How low can the energy of CCl₄ go?

74 nonrelativistic electrons move in the continuum among 5 fixed point nuclei: four of charge 17 and one of charge 6. All Coulomb terms are included. E is the infimum of the ground-state energy, in hartrees, over all positions of the nuclei. Bound it by hand.

Final and intermediate bounds are rounded outwards (lower ones down, upper ones up), with the constant K rounded down. Gaps come from the printed bounds.

1. The united atom. Drop every repulsion, and give a nucleus of charge Z the share Z/74 of the kinetic energy. The Hamiltonian becomes an average of bare atoms of charge 74, whose shells fill as 2, 8, 18, 32, 14:
E ≥ −2738·(2 + 8/4 + 18/9 + 32/16 + 14/25) ≥ −23438.

2. The nearest nucleus. The potential is linear in each nuclear charge, so at worst each is 0 or 17. By Baxter's inequality the whole potential energy is at least −Σ 35/dᵢ, where dᵢ is electron i's distance from the nearest nucleus. The kinetic energy at density ρ is at least K∫ρ^(5/3) (Lieb–Thirring), with K = 2.23 (Frank, Hundertmark, Jex and Nam), and Kρ^(5/3) − Wρ ≥ −cW₊^(5/2) with c = 0.4(0.6/K)^(3/2). Here c ≤ 0.0559. For W = 35/d − 35/0.35, ∫W₊^(5/2) ≤ 5·(5π²/4)·35^(5/2)·√0.35 ≤ 264500, so
E ≥ −0.0559·264500 − 74·35/0.35 ≥ −22186.

3. Teller's theorem. By Lieb and Oxford, Σ 1/rᵢⱼ averages at least the Hartree energy D less 1.68∫ρ^(4/3). Since 1.68ρ^(4/3) ≤ 0.18ρ^(5/3) + 0.84²ρ/0.18, that costs 0.84²·74/0.18 ≤ 290.1 and leaves K = 2.05, with c ≤ 0.0634. What remains is a Thomas–Fermi functional, in which atoms never bind, so each nucleus can be treated alone. The tangent to D at a cloud that screens Z/r to W = Z/(r(1 + ar)²) costs 0.4Z²a, and ∫W^(5/2) = (35π²/32)Z^(5/2)/√a.
Cl, with a = 2.3: 0.4·17²·2.3 + 0.0634·(35π²/32)·17^(5/2)/√2.3 ≤ 803.7
C, with a = 1.6: 0.4·6²·1.6 + 0.0634·(35π²/32)·6^(5/2)/√1.6 ≤ 70.76
So E ≥ −4·803.7 − 70.76 − 290.1 ≥ −3576.

4. Separate atoms as the trial state. For this bound, take the fillings 1s² 2p⁶ 2s² 3d⁷ and 1s² 2p⁴, which needn't be the atom's own. Average over determinants and drop exchange. By Newton's theorem each pair repels by at most ⟨1/r⟩ of its later member, so each subshell sees a point charge Z* and can be hydrogenic. Within a nodeless one there is a further factor 1 − C(4n, 2n)/16ⁿ, at most 5/8 for 1s, 0.73 for 2p and 0.78 for 3d. Some combination of hydrogenic 1s and 2s is orthogonal to the 1s already chosen, and serves as 2s with energy at most −Z*²/8.
Cl 1s²: Z* = 17 − 5/16 = 16.6875, energy −2·16.6875²/2 ≤ −278.4
Cl 2p⁶: Z* = 17 − 2 − 2.5·0.73 = 13.175, energy −6·13.175²/8 ≤ −130.1
Cl 2s²: Z* = 17 − 8 − 0.5 = 8.5, energy −2·8.5²/8 ≤ −18.0
Cl 3d⁷: Z* = 17 − 10 − 3·0.78 = 4.66, energy −7·4.66²/18 ≤ −8.4
C 1s²: Z* = 6 − 5/16 = 5.6875, energy −2·5.6875²/2 ≤ −32.34
C 2p⁴: Z* = 6 − 2 − 1.5·0.73 = 2.905, energy −4·2.905²/8 ≤ −4.21
Adding the atoms, E ≤ −4·434.9 − 36.55 ≤ −1776.

Result: −3576 ≤ E ≤ −1776. Relative to the trial state's total binding, 1776, the gaps are 1220% (united atom), 1149% (Baxter and Lieb–Thirring) and 101% (Teller).